Quantum Max Cut on a triangulated polyhedron with 11 vertices

On 11 qubits, hᵢⱼ = (1 − SWAPᵢⱼ)/2 projects on a singlet. Bound the top eigenvalue λ of Σ hᵢⱼ over the 27 edges 1–2, 1–6, 1–7, 2–3, 2–4, 2–6, 2–7, 2–10, 3–4, 3–9, 3–10, 4–5, 4–6, 4–9, 5–6, 5–8, 5–9, 6–7, 6–8, 7–8, 7–10, 7–11, 8–9, 8–11, 9–10, 9–11, 10–11.

Bounds are rounded outwards (lower ones down, upper ones up). Percentages come from the printed bounds, and the share of λ that the matching achieves is rounded down.

Any state's score bounds λ from below. A maximum cut, {1,3,4,6,8,10,11} | {2,5,7,9}, misses 1–6, 2–7, 3–4, 3–10, 4–6, 5–9, 6–8, 8–11, 10–11, and scores 18/2 as a product state. Singlets on the matching 2–10, 3–9, 4–6, 5–8, 7–11 leave 1/4 on the other edges, and score 5 + 22/4 = 10.5.

From above, a star of d edges has Σh ≤ (d+1)/2, so the positive parts of 2⟨h⟩ − 1 form a fractional matching. Its dual, yᵢ + yⱼ ≥ 1 with y = 1/2 on every vertex, gives λ ≤ (27 + 5.5)/2 = 16.25.

Squares of Hermitian operators are nonnegative, and expand by h² = h and {hᵢⱼ, hᵢₖ} = (hᵢⱼ + hᵢₖ − hⱼₖ)/2. Images are under the 6 symmetries generated by (4 10)(5 11)(6 7) and (2 6)(3 5)(8 10).
  (3 − 2(h₁,₂ + h₁,₆ + h₂,₆))² = 9 − 6(h₁,₂ + h₁,₆ + h₂,₆), weight 1, 3 images
  (3 − 2(h₂,₃ + h₂,₄ + h₃,₄))² = 9 − 6(h₂,₃ + h₂,₄ + h₃,₄), weight 1, 6 images
  (3 − 2(h₂,₄ + h₂,₆ + h₄,₆))² = 9 − 6(h₂,₄ + h₂,₆ + h₄,₆), weight 1, 3 images
  (3 − 2(h₃,₄ + h₃,₉ + h₄,₉))² = 9 − 6(h₃,₄ + h₃,₉ + h₄,₉), weight 1, 6 images
The weighted sum is ≥ 0, with constant 3×9 + 6×9 + 3×9 + 6×9 = 162. Each coefficient of −h should reach 12:
  1–2, 1–6, 1–7: 2×6 = 12
  2–3, 5–6, 7–11: 2×6 = 12
  2–4, 2–10, 4–6, 6–8, 7–8, 7–10: 2×6 = 12
  2–6, 2–7, 6–7: 2×6 = 12
  3–4, 3–10, 4–5, 5–8, 8–11, 10–11: 2×6 = 12
  3–9, 5–9, 9–11: 2×6 = 12
  4–9, 8–9, 9–10: 2×6 = 12
So λ ≤ 162/12 = 13.5.

Diagonalization certifies 11.9632 ≤ λ ≤ 11.9633. Measured from the lower end, the stars are 36% off and these squares 13%. At level k of a hierarchy, a semidefinite program finds the best sum of squares of degree-k polynomials in Paulis or swaps:
  Pauli level 1 (16 moments): λ ≤ 15.4490, 29% off
  swap level 1 (208 moments): λ ≤ 12.4691, 4.2% off
  Pauli level 2 (208 moments, 0.2 s): λ ≤ 12.3196, 3.0% off

Uncertified ⟨h⟩ at swap level 1 (in brackets, the top eigenstate), for one edge of each symmetry class: 0.58 (0.61) on 1–2, 0.43 (0.30) on 2–3, 0.48 (0.59) on 2–4, 0.27 (0.12) on 2–6, 0.54 (0.44) on 3–4, 0.48 (0.57) on 3–9, 0.36 (0.32) on 4–9. The relaxation puts 17.818 on the 55 pairs within {1…11}, where a total spin ≥ 1/2 allows (11 − 1)(11 + 3)/8 = 17.5. That constraint alone gives 12.3802, closing 18% of the gap.

Total spin 11/2 scores 0. For each lower total spin S, the top eigenvalue, and its bound from swap level 1 with ⟨hS²⟩ = S(S+1)⟨h⟩ imposed:
  S = 9/2, irrep [10,1], dimension 11 − 1 = 10: x/2 ≈ 3.933, where x⁴ − 22x³ + 173x² − 566x + 627 = 0; bound 4.037
  S = 7/2, irrep [9,2], dimension 55 − 11 = 44: 7.288; bound 7.461
  S = 5/2, irrep [8,3], dimension 165 − 55 = 110: 9.747; bound 9.988
  S = 3/2, irrep [7,4], dimension 330 − 165 = 165: 11.250; bound 11.607
  S = 1/2, irrep [6,5], dimension 462 − 330 = 132: 11.963; bound 12.381
Only S = 1/2 has a bound reaching λ.

By the printed squares alone, the matching achieves 10.5/13.5 ≥ 77.7% of λ.